Bosons with pair hopping on the honeycomb lattice with second neighbours at filling 1

Each site of the infinite honeycomb lattice with second neighbours (short bonds to first and long bonds to second neighbours) holds any number of bosons, n = b†b. A site has 3 short bonds and 6 long bonds.
H = −Σ_short K_ij − ¼ Σ_long K_ij + Σ u_i, with K_ij = b_i†b_j + 0.1b_i†²b_j² + h.c. and u = (3/2)n(n − 1).
Bound e, the lowest energy per site at mean density ⟨n⟩ = 1.

Bounds and percentage ranges are rounded outwards (lower ends down, upper ends up). Gaps and other percentages come from the printed numbers.

Anderson's bound writes H as a sum of overlapping cluster Hamiltonians h, each at least its lowest level. A chemical potential handles the density: replacing u by v = u + 2.5n shifts e by 2.5. Each h conserves N = Σ n, so small N can be diagonalized (levels at or near the minimum are rounded down, to certified floors). For the tail of large N, h is bounded by a sum of one-site floors, since K_ij ≤ κ_i + κ_j with κ = 0.9n + 0.1n².
A short bond has h = −K₁₂ + (2/9)(v₁ + v₂). On |1, 1⟩, |2, 0⟩ (symmetrized) it is [10/9, −2; −2, 71/45]. For N = 0…4 the lowest levels are 0, −0.444, −0.6692, −0.664, −0.428. For whole n the floor is (7/30)n² − (61/90)n ≥ 0.6n − 26/15 on each end, so h ≥ 0.6N − 52/15, which is at least −0.4667 from N = 5 on.
A long bond has 1/4 times the h of a short bond.
So e ≥ −2.5 + 3/2 × (−0.6692) + 3 × (−0.1673) ≥ −4.006.

For the star of bonds around a site, let h be 0.49u + 1.37n at the centre, plus the mean of 0.31u + n − 1.5K over its 3 short neighbours, plus the mean of 0.2u + 0.4n − 0.75K over its 6 long neighbours. For N = 0…13 the lowest levels are 0, −0.241, −0.421, −0.558, −0.666, −0.749, −0.813, −0.86, −0.89, −0.9052, −0.9059, −0.892, −0.865, −0.824, and none is below −0.770 from there to N = 25. For whole n the floor is 0.51n² − 1.39n ≥ 0.1n − 0.98 on the centre, 0.105n² − (163/600)n ≥ 0.1n − 97/300 on each of 3 tips and 0.0375n² − (23/240)n ≥ 0.1n − 0.25 on each of 6 tips, so h ≥ 0.1N − 3.45, which is at least −0.85 from N = 26 on. The stars add up to H with u replaced by u + 2.77n, so e ≥ −2.77 − 0.9059 ≥ −3.676.

Trial states bound e from above. The best Gutzwiller product of one-site states that was found has probabilities P(0), P(1), … ≈ 0.312, 0.436, 0.199, 0.046, 0.006, 0.001, <0.001, … with |⟨b⟩| = 0.99. From its unrounded amplitudes, on-site energy 1.146 and hopping −4.734 give e ≤ −3.588. Products of clusters of 2 sites, holding 1/3 of the short bonds, give −3.592. Those of 3 sites, holding 4/9 of the short bonds and 1/9 of the long bonds, give −3.594. Those of 4 sites, holding 1/2 of the short bonds and 1/4 of the long bonds, give −3.596.

In the table, a cluster's bonds first have equal weights within a class, each with its share of its ends. Then each u, n and bond gets its own weight. The chemical potential is optimized for every entry. Sectors up to the listed N are certified one by one, on symmetric states, which hold the lowest level by Perron–Frobenius. A 4-clique is four mutually bonded sites. An asterisk means that the tail's floor is reached, so a higher N could do better. The stars worked out above go to a higher N than their row, and prove more. Gaps from the reweighted bounds to −3.596 are relative to T = 4.73, the size of the hopping energy in the cluster product.
clusters | sites | N ≤ | states in the largest sector | e ≥ (equal) | e ≥ (reweighted) | gap | seconds
bonds | 2, 2 | 24 | 13 | −4.006 | −4.006 | 8.7% | 0.2
triangles | 3, 3, 3 | 8 | 25 | −3.860 | −3.859 | 5.6% | 0.2
4-cliques | 4 | 10 | 67 | −3.789 | −3.788 | 4.1% | 0.1
stars | 10 | 24 | 83762 | −3.707* | −3.677* | 1.7% | 46

For the stars, leaving the weights of n or of u unoptimized gives −3.679 or −3.685. With all weights free, also making equivalent sites agree on every P(n) up to n = 4 gives −3.675. Thus −3.675 ≤ e ≤ −3.596, and the Gutzwiller bound is too high by 0.16% to 1.9% of T.

With the hopping scaled by s, using reweighted 4-cliques:
s | e ≥ | Gutzwiller e ≤ | its largest |⟨b⟩|
1/4 | −0.457 | −0.303 | 0.85
1/2 | −1.485 | −1.296 | 0.96
3/4 | −2.620 | −2.418 | 0.98
5/4 | −4.972 | −4.781 | 0.99
As e is concave in s, the true hopping energy at s = 1 is at least (−4.972 + 3.596)/0.25 = −5.504 and at most (−3.596 + 1.485)/0.5 = −4.222.